Closed-form bounds for a C₁₆H₁₂ hydrocarbon with three hexagons in the Hubbard model

The molecule is C₁₆H₁₂, with the SMILES C=C1C=CC2=CC3=CC=CC=C3C(=C)C2=C1. Its 16 carbons, numbered in that order, have one π orbital each, and the 18 bonds are 1–2–…–14, 15–16, 2–16, 5–15, 7–12 and 13–15. The Hamiltonian is H = −t Σ hᵢⱼ + U Σ nᵢ↑nᵢ↓, where hᵢⱼ = Σσ (c†ᵢσ cⱼσ + h.c.) hops along a bond. Here t = 1 and U = 1, so energies are in units of t.

We bracket E₀, the lowest energy of this finite lattice model with 16 π electrons, from the bond graph and its spectrum. Working figures are rounded, while bounds come from interval arithmetic.

Bounds are rounded outwards (lower ones down, upper ones up), and working figures to the nearest. Gaps and percentages come from the printed bounds, and a percentage after “at least” is rounded down.

The graph is bipartite, with the eight atoms 1, 3, 5, 7, 9, 11, 13 and 16 on one sublattice and eight on the other, so by Lieb's theorem the ground state has spin 0. Its adjacency matrix A has no zero eigenvalues, and the eigenvalues are ±x, where y = x² solves y⁸ − 18y⁷ + 127y⁶ − 454y⁵ + 886y⁴ − 942y³ + 508y² − 112y + 4 = 0. So x = 2.4707, 2.0565, 1.6086, 1.5248, 1.1096, 1, 0.6918 and 0.2091. Dropping the repulsion gives E₀ ≥ −2Σx ≥ −21.343.

At half filling the repulsion equals 0.5Σ(nᵢ − 1)². Give each atom all of its repulsion and half of each hop. Its d neighbours act as one orbital with hopping √d/2, so that star's lowest energy is 0.25 − √(0.0625 + d). With two of degree 1, eight of degree 2 and six of degree 3, E₀ ≥ −2×0.7808 − 8×1.1862 − 6×1.5000 = −20.0512.

Langer and Mattis's bound splits H − 4 by spin, into two copies of Tσ + 0.25Σsᵢ(nᵢσ − ½), where Tσ is one spin's hopping and sᵢ = 2nᵢ,−σ − 1 = ±1 is conserved. With s the diagonal matrix of those signs, each is at least −½tr√(A² + 0.0625 − 0.25(As + sA)). Changing sign on one sublattice reverses only the last term, so by concavity it can be dropped:
E₀ ≥ 4 − tr√(A² + 0.0625) ≈ 4 − 2(2.4833 + 2.0716 + 1.6279 + 1.5452 + 1.1374 + 1.0308 + 0.7356 + 0.3259) = −17.9154, and the certified bound is E₀ ≥ −17.916.

From above, the free determinant has double occupancy 1/4 on each atom, so E₀ ≤ 4 − 2Σx ≤ −17.342.

The free determinant Φ can also be mixed with Σ(nᵢ↑ − ½)(nᵢ↓ − ½)Φ. Φ's bond orders pᵢⱼ = (sign A)ᵢⱼ are 0.728 (1–2), 0.458 (2–3), 0.486 (2–16), 0.802 (3–4), 0.483 (4–5), 0.674 (5–6), 0.454 (5–15), 0.509 (6–7), 0.578 (7–8), 0.540 (7–12), 0.694 (8–9), 0.635 (9–10), 0.678 (10–11), 0.617 (11–12), 0.413 (12–13), 0.795 (13–14), 0.407 (13–15) and 0.719 (15–16). Before rounding, they have Σp⁴ = 2.944 over all pairs and Σp³ = 4.258 over bonds. By Wick's theorem the new state has norm² v = (16 + 2×2.944)/16 = 1.368, and lies (21.342 + 2×4.258)/(4v) = 5.457 above Φ. This two-state mixture has about −17.342 + 2.7285 − √(2.7285² + v), and gives E₀ ≤ −17.582.

With the two-state mixture, −17.916 ≤ E₀ ≤ −17.582, a gap of 1.9% of that state's binding energy from separate atoms. A matrix-product state of bond dimension 200 reaches −17.641, so at least 17% of that gap is on the upper side. The ground state is also a trial state at any other U′, with energy E₀ + (U′ − 1)D, where D = Σ⟨nᵢ↑nᵢ↓⟩. Langer and Mattis's bound is −21.343 at U′ = 0 and −15.315 at U′ = 2, so (−15.315 + 17.641)/1 ≤ D ≤ (−17.641 + 21.343)/1. The mean double occupancy D/16 therefore lies between 0.145 and 0.232.